Is there a gap in a chain of 4 species with biased exchange?

Each site of an infinite chain has the states |0⟩, |1⟩, |2⟩, |3⟩, and H = Σhᵢ, where hᵢ acts on 2 consecutive sites as P₁ + P₂ + P₃ + P₄ + P₅, with orthogonal projectors on
P₁: 2|02⟩ − 3|20⟩
P₂: |03⟩ − 2|30⟩
P₃: |12⟩ − 2|21⟩
P₄: |13⟩ − 3|31⟩
P₅: 2|23⟩ − |32⟩
Bound Δ, the infimum of the positive spectrum over all finite defects and domain walls between zero-energy states.

All bounds are rounded outwards (lower ones down, upper ones up). The factor after “at least” comes from the printed bounds, and is rounded down.

The moves conserve the counts N(1), N(2) and N(3). Up to period 3, the repeating patterns on which no term acts are 0, 1, 2, 3, 01, 001 and 011.

Upper bounds. H maps a finite defect in such patterns only to other shapes and positions of it, and any positive level among these is at least Δ (z is the Bloch phase per step, tried at ±1). A search of hundreds of defects for low levels gave these examples:
- …111 3 111… only hops, in steps of 1. On it 10H = 10 − 3z − 3z⁻¹. At z = 1 this is 2/5.
- …000 3 000… only hops, in steps of 1. On it 5H = 5 − 2z − 2z⁻¹. At z = 1 this is 1/5.
- …000 2 000… only hops, in steps of 1. On it 13H = 13 − 6z − 6z⁻¹. At z = 1 this is 1/13.

On 3 sites, h₁+h₂ splits the strings on which it acts into connected classes. Those with the lowest nonzero levels are:
002 020 200 (and 1 more with this spectrum): [[4,−6,0], [−6,13,−6], [0,−6,9]]/13, eigenvalues 0, 7/13, 19/13
003 030 300 (and 5 more with this spectrum): [[1,−2,0], [−2,5,−2], [0,−2,4]]/5, eigenvalues 0, 3/5, 7/5
012 021 201: [[13,−26,0], [−26,72,−30], [0,−30,45]]/65, characteristic polynomial x(65x² − 130x + 49), eigenvalues 0, (65 − 4√65)/65, (65 + 4√65)/65
013 031 301: [[1,−3,0], [−3,11,−4], [0,−4,8]]/10, characteristic polynomial x(50x² − 100x + 41), eigenvalues 0, (10 − 3√2)/10, (10 + 3√2)/10
023 032 203 230 302 320: [[72,−26,−30,0,0,0], [−26,26,0,0,−26,0], [−30,0,58,−26,0,0], [0,0,−26,104,0,−26], [0,−26,0,0,72,−30], [0,0,0,−26,−30,58]]/65, characteristic polynomial x(x − 2)(325x² − 650x + 252)², eigenvalues 0, (65 − √949)/65 (×2), (65 + √949)/65 (×2), 2
102 120 210: [[20,−30,0], [−30,58,−26], [0,−26,52]]/65, characteristic polynomial x(65x² − 130x + 56), eigenvalues 0, (65 − 3√65)/65, (65 + 3√65)/65
123 132 213 231 312 321: [[10,−4,−4,0,0,0], [−4,3,0,0,−3,0], [−4,0,9,−3,0,0], [0,0,−3,17,0,−4], [0,−3,0,0,11,−4], [0,0,0,−4,−4,10]]/10, eigenvalues 0, 3/5 (×2), 7/5 (×2), 2

Lower bounds. Let εₘ be the least nonzero level of m consecutive terms with open ends. Terms more than 1 apart commute, so their products are ≥ 0, and ‖h‖ ≤ 1. Squaring the block and adding its translates, as Knabe did, then gives Δ ≥ (mεₘ − 1)/(m − 1). Gosset and Mozgunov's weights j(m + 1 − j) on the terms give (35/32)(ε₅ − 1/7) at m = 5. A semidefinite program also finds a γ for which H² − γH splits into positive m-term pieces and positive distant products, so Δ ≥ γ.
m | largest matrix | εₘ ≥ | in the class of | Knabe | Gosset–Mozgunov | unknowns in the program | γ | seconds
2 | 6 | 0.5038 | 012 | 0.0076 | 0.0076 | 5 | 0.0769230 | 0.04
3 | 12 | 0.3223 | 0012 | none | 0.0309 | – | not run | 0.02
4 | 30 | 0.2370 | 00012 | none | 0.0440 | – | not run | 0.06
5 | 90 | 0.1898 | 000012 | none | 0.0513 | – | not run | 0.2

A short certificate, checked exactly, is M = {h₁,h₂} + ΣᵢΣ_P aᵢ(P) Pᵢ ≥ 0, where h = ΣP:
projector | a₁, a₂ | 1 − Σa
P₁ | 6/13, 6/13 | 1/13
P₂ | 2/3, 10/39 | 1/13
P₃, P₅ | 1/3, 23/39 | 1/13
P₄ | 1/2, 11/26 | 1/13
The anticommutators have total weight 1 at distance 1, as in H², and farther terms commute and have products ≥ 0. So the translates of M add up to at most H² − (1/13)H, and Δ ≥ 1/13. On the tightest classes of connected states on which a term acts, M is
002 020 200 (and 1 more with this spectrum): [[24,−60,36], [−60,150,−90], [36,−90,54]]/169, eigenvalues 0 (×2), 228/169
003 030 300 (and 1 more with this spectrum): [[50,−178,156], [−178,642,−572], [156,−572,520]]/975, characteristic polynomial x(24375x² − 30300x + 224), eigenvalues 0, 0.00744, 1.24
012 021 201: [[299,−910,468], [−910,2804,−1476], [468,−1476,810]]/2535, eigenvalues 0, 0.0128, 1.53
023 032 203 230 302 320: eigenvalues 0, 0.0110, 0.0217, 1.43, 1.47, …
102 120 210: [[360,−774,468], [−774,1681,−1040], [468,−1040,676]]/2535, characteristic polynomial x(12675x² − 13585x + 168), eigenvalues 0, 0.0125, 1.06
103 130 310: [[200,−556,468], [−556,1619,−1521], [468,−1521,1755]]/3900, characteristic polynomial x(48750x² − 44675x + 2162), eigenvalues 0, 0.0513, 0.865
112 121 211 (and 3 more with this spectrum): [[115,−308,156], [−308,837,−442], [156,−442,260]]/975, characteristic polynomial x(24375x² − 30300x + 749), eigenvalues 0, 0.0252, 1.22
123 132 213 231 312 321: [[3348,−1388,−1924,468,468,0], [−1388,811,624,0,−1053,468], [−1924,624,1829,−2367,0,468], [468,0,−2367,8141,624,−3172], [468,−1053,0,624,3619,−2636], [0,468,468,−3172,−2636,3348]]/3900, eigenvalues 0, 0.0252, 0.0719, 1.22, 1.28, …

The certificate meets the last defect's level, so Δ = 1/13 exactly. The level ε₅ exceeds Δ by a factor of at least 2.4.